4 + 6 + 4 unequal charges on the sphere S² with the Riesz repulsion 1/r²

14 classical particles lie on the unit sphere in ℝ³: 4 of kind A with charge q = 1, 6 of kind B with charge q = 2 and 4 of kind C with charge q = 4. A pair at chord distance r has the energy qq′ times 1/r². Enclose the lowest total energy E₀.

Bounds are rounded outwards (lower ones down, upper ones up). Unless stated otherwise, gaps come from the printed bounds, and shares of the gap are rounded so that they add up.

With t = x·y = 1 − r²/2, two unit charges have f(t) = 1/(2 − 2t). The zonal polynomials of S² are P₁ = t, P₂ = (3t² − 1)/2, P₃ = (5t³ − 3t)/2, P₄ = (35t⁴ − 30t² + 3)/8, … By the addition theorem, Σ_ij z_i z_j P_k(t_ij) ≥ 0 for any weights z.

First take z = q. Then any h = Σ c_k P_k ≤ f with c₁, c₂, … ≥ 0 gives E₀ ≥ [1024c₀ − 92h(1)]/2, as Σq = 32 and Σq² = 92. That is the Delsarte–Yudin problem for M = 256/23 ≈ 11.13 equal particles. If their low multipoles vanished, a particle's partners would have Σ t^j = M⟨t^j⟩ − 1, with the uniform average ⟨t^j⟩, that is −1, 2.7101, −1, 1.2261, −1, … The best h of degree m touches f at the nodes t of their Gauss or Radau rule, with weights w, and proves 46 Σ w f. The table uses the unrounded t and w.
m | t (w) | f(t) | lower bound
1 | −0.099 (10.13) | 0.4551 | 212.0
2 | −1 (2.44), 0.187 (7.69) | 0.2500, 0.6152 | 245.6
3 | −0.650 (4.65), 0.369 (5.48) | 0.3031, 0.7926 | 264.5
4 | −1 (0.84), −0.482 (4.47), 0.415 (4.82) | 0.2500, 0.3373, 0.8541 | 268.36

A single h touches f at the same t for all pairs, whatever their charges. Instead give pairs of the kinds a and b their own h_ab = c_ab + Σ G_k[a, b] P_k ≤ f. If the matrices G_k are positive semidefinite, each multipole term T_k = ½ Σ_ij q_i q_j G_k[a_i, a_j] P_k(t_ij) is nonnegative, and E is a constant plus Σ_pairs qq′(f − h_ab) + Σ T_k. A certificate of degree 3, checked in interval arithmetic, is
h_AA = 0.749 + 1.075 P₁ + 0.789 P₂ + 0.488 P₃
h_AB = 0.7472 + 0.988 P₁ + 0.683 P₂ + 0.363 P₃
h_AC = 0.7255 + 0.859 P₁ + 0.528 P₂ + 0.225 P₃
h_BB = 0.7362 + 0.91 P₁ + 0.592 P₂ + 0.271 P₃
h_BC = 0.7073 + 0.791 P₁ + 0.458 P₂ + 0.168 P₃
h_CC = 0.672 + 0.688 P₁ + 0.355 P₂ + 0.105 P₃
The G_k pass an exact positivity test, with determinants 8.9×10⁻⁷, 3.1×10⁻⁷, 4.1×10⁻⁷. The constant is qq′c_ab for each pair, less ½q² Σ_k G_k[a, a] for each particle:
E₀ ≥ 6 × 0.749 + 48 × 0.7472 + 64 × 0.7255 + 60 × 0.7362 + 192 × 0.7073 + 96 × 0.672 − 2 × 2.352 − 12 × 1.773 − 32 × 1.148 = 268.5612.

Semidefinite programs give the best certificates. The middle columns are the dual optimum's nearest shell with at least 0.05 partners, as t (partners), and are uncertified.
degree | A around A | A around B | A around C | B around B | B around C | C around C | lower bound | seconds
1 | 0.024 (3) | −0.009 (4) | −0.074 (4) | −0.042 (5) | −0.109 (6) | −0.18 (3) | 212.6 | 0.08
2 | 0.36 (1.71) | 0.315 (2.91) | 0.224 (3.31) | 0.266 (4.3) | 0.17 (4.15) | 0.061 (2.48) | 247.3 | 0.2
3 | 0.594 (2.51) | 0.536 (1.51) | 0.419 (2.29) | 0.472 (2.9) | 0.343 (3.37) | 0.189 (1.66) | 268.72 | 0.2
4 | 0.69 (2.54) | 0.622 (0.89) | 0.481 (2) | 0.544 (2.59) | 0.385 (2.99) | 0.188 (1.66) | 274.96 | 0.3
6 | 0.734 (0.2) | 0.645 (1.12) | 0.533 (2.39) | 0.545 (2.12) | 0.403 (2.97) | 0.225 (0.95) | 276.955 | 0.5
10 | 0.719 (0.19) | 0.645 (1.08) | 0.529 (2.45) | 0.552 (1.85) | 0.413 (3.16) | 0.23 (0.59) | 277.148 | 0.9
18 | 0.718 (0.16) | 0.645 (1.13) | 0.53 (2.41) | 0.552 (1.77) | 0.413 (3.22) | 0.23 (0.56) | 277.149 | 1.7

The best of 800 numerical descents (point group Cs) has its nearest pairs in these ranges (up to four in a row).
pairs | t (partners) | energy of all such pairs
A around A | 0.49 (0.5), 0.05 (1), −0.4 (0.5), −0.81 (1) | 2.93496
A around B | 0.69 to 0.65 (1.5), −0.08 (0.33), −0.16 to −0.17 (0.67), −0.27 (0.33) | 38.27976
A around C | 0.56 to 0.51 (1.75), −0.2 (0.5), −0.28 to −0.34 (1), −0.7 (0.5) | 43.07684
B around B | 0.55 to 0.54 (1.33), 0.26 (0.33), −0.09 to −0.11 (1), −0.3 to −0.35 (1) | 35.05757
B around C | 0.44 to 0.37 (3.25), −0.25 to −0.3 (0.75), −0.53 (0.5), −0.77 to −0.81 (0.75) | 115.53075
C around C | 0.24 (1), −0.38 to −0.4 (1), −0.55 (1) | 42.77812
So 277.149 ≤ E₀ ≤ 277.658. Relative to the upper bound, the gap is 3.3% with a single h of degree 4, and with matrices 23% at degree 1, 11% at 2, 3.2% at 3, 0.97% at 4, 0.25% at 6, 0.18% at 10 and 0.18% at 18.

From unrounded values, the last gap comes from T₁ (14%), f − h on AB pairs (12%), f − h on BB pairs (10%), T₂ (9%) and other terms, each no larger (55% in all). In the degree-18 certificate, the top eigenvectors of G₁, G₂, …, times the charges, weight a C 2.93, 2.33, 1.66, 0.92, 0.13, −0.73, −1.58 times as much as an A, against the charge ratio 4.